Positive kernels for the spin-1 chain with Ising couplings (1/r)(1/2)^(r − 1) and a transverse field

Each site n ∈ ℤ has a spin Sₙ of length 1 (ħ = 1), and

H = Σₙ Σᵣ J(r) SˣₙSˣₙ₊ᵣ + Σₙ [−1.5 Sᶻₙ],

with J(r) = (1/r)(1/2)^(r − 1) for every r ≥ 1. Bound the ground-state energy per site, e, with no cut-off on the range.

Bounds are rounded outwards (lower ones down, upper ones up), and each term of a lower bound is rounded down. Gaps and percentages come from the printed numbers.

For a block of ℓ adjacent spins with total spin T, let Q(ℓ) = (Tˣ)² ≥ 0. Summed over positions, it holds each pair at distance r < ℓ with weight 2(ℓ − r), and each (Sˣₙ)² with weight ℓ. Since J = 1, 1/4, 1/12, 1/32, 1/80, 1/192, … is convex, the numbers a(ℓ) = [J(ℓ − 1) − 2J(ℓ) + J(ℓ + 1)]/2 are positive: a(4) = 1/60, a(5) = 11/1920, a(6) ≈ 0.00216, a(7) ≈ 0.000860, …. Per site, the sum of a(ℓ)Q(ℓ) over ℓ ≥ 4 is ½G(0) (Sˣₙ)² + Σᵣ G(r) SˣₙSˣₙ₊ᵣ, where G equals J for r ≥ 3 and continues inwards along a straight line, G(2) = 13/96, G(1) = 3/16 and G(0) = 23/96. G is called a positive kernel because this operator is nonnegative.

Taking that operator out of H leaves J − G = 13/16 at r = 1 and 11/96 at r = 2, the short-range terms, and the self-energy −(23/192) (Sˣₙ)². This is the sum of the translates of

K = (13/32) (Sˣ₁Sˣ₂ + Sˣ₂Sˣ₃) + (11/96) Sˣ₁Sˣ₃ − (1/2) (Sᶻ₁ + Sᶻ₂ + Sᶻ₃) − (23/576) [(Sˣ₁)² + (Sˣ₂)² + (Sˣ₃)²],

and so at least K's lowest level per site. The sectors of K begin at −1.6561 for even parity of the number of steps down from all spins up and −1.437 for odd. So e ≥ −1.6561.

A matrix-product state of bond dimension 24, with blocks of over 49 spins bounded piecewise by Cauchy–Schwarz, gives e ≤ −1.5842. It has ⟨Q(4)⟩ = 1.34, ⟨Q(5)⟩ = 1.61, ⟨Q(6)⟩ = 1.88, ⟨Q(7)⟩ = 2.15 and ⟨Q(12)⟩ = 3.50. Its Σ a(ℓ)⟨Q(ℓ)⟩ over 4 ≤ ℓ ≤ 49 is 0.039, which is 54% of the gap from −1.5842 down to −1.6561.

Using only blocks with ℓ ≥ 6 gives G(0), …, G(4) ≈ 0.0490, 0.0417, 0.0344, 0.0271, 0.01979, so J − G ≈ 0.9583, 0.2156, 0.0562, 0.0115. Sharing each remaining term unevenly among its copies on five spins gives

K = 0.2 Sˣ₁Sˣ₂ + 0.28 Sˣ₂Sˣ₃ + 0.2883 Sˣ₃Sˣ₄ + 0.19 Sˣ₄Sˣ₅ + 0.07 Sˣ₁Sˣ₃ + 0.0756 Sˣ₂Sˣ₄ + 0.07 Sˣ₃Sˣ₅ + 0.0281 Sˣ₁Sˣ₄ + 0.0281 Sˣ₂Sˣ₅ + 0.0115 Sˣ₁Sˣ₅ − 0.64 Sᶻ₂ − 0.24 Sᶻ₃ − 0.62 Sᶻ₄ + 0.03 (Sˣ₁)² − 0.06 (Sˣ₂)² + 0.0355 (Sˣ₃)² − 0.06 (Sˣ₄)² + 0.03 (Sˣ₅)².

The sectors of K begin at −1.5935 for even parity and −1.5935 for odd. So e ≥ −1.5935 − 0.0004 (rounding of the couplings) = −1.5939.

Below, couplings that fit in a cluster are bounded by minimizing over density matrices with equal left and right marginals. The longer ones are each set to their least value, −J(r), or absorbed in a kernel that equals J at those distances. It is the straight line, or an optimized one that may hold any squares of weighted sums of 25 adjacent spins. A gap is the distance to −1.5842 as a fraction of |e| ≈ 1.5842.

spins | ΣJ beyond the cluster | bond by bond | gap | straight line | gap | optimized | gap | its time
3 | 0.14 | −1.737 | 9.6% | −1.626 | 2.6% | −1.618 | 2.1% | 0.08 s
4 | 0.053 | −1.649 | 4.1% | −1.606 | 1.4% | −1.602 | 1.1% | 0.1 s
5 | 0.022 | −1.609 | 1.6% | −1.5921 | 0.50% | −1.5899 | 0.36% | 2 s

Altogether −1.5899 ≤ e ≤ −1.5842. The lower bound comes from the table's optimized entry for five spins, by a separate certificate that is not printed. On five spins the optimized kernel leaves a gap of 0.0057, 4.4 times smaller than the 0.0248 from bounding far bonds one by one. The kernels there, and the uncertified means of SˣₙSˣₙ₊ᵣ, are:

r | J | straight-line G | optimized G | mean with the optimized G | in the trial state
0 | – | 0.049 | 0.030 | – | –
1 | 1.0 | 0.042 | 0.022 | −0.181 | −0.192
2 | 0.25 | 0.034 | 0.014 | 0.031 | 0.057
3 | 0.083 | 0.027 | 0.013 | 0.031 | −0.025
4 | 0.031 | 0.020 | 0.015 | −0.181 | 0.010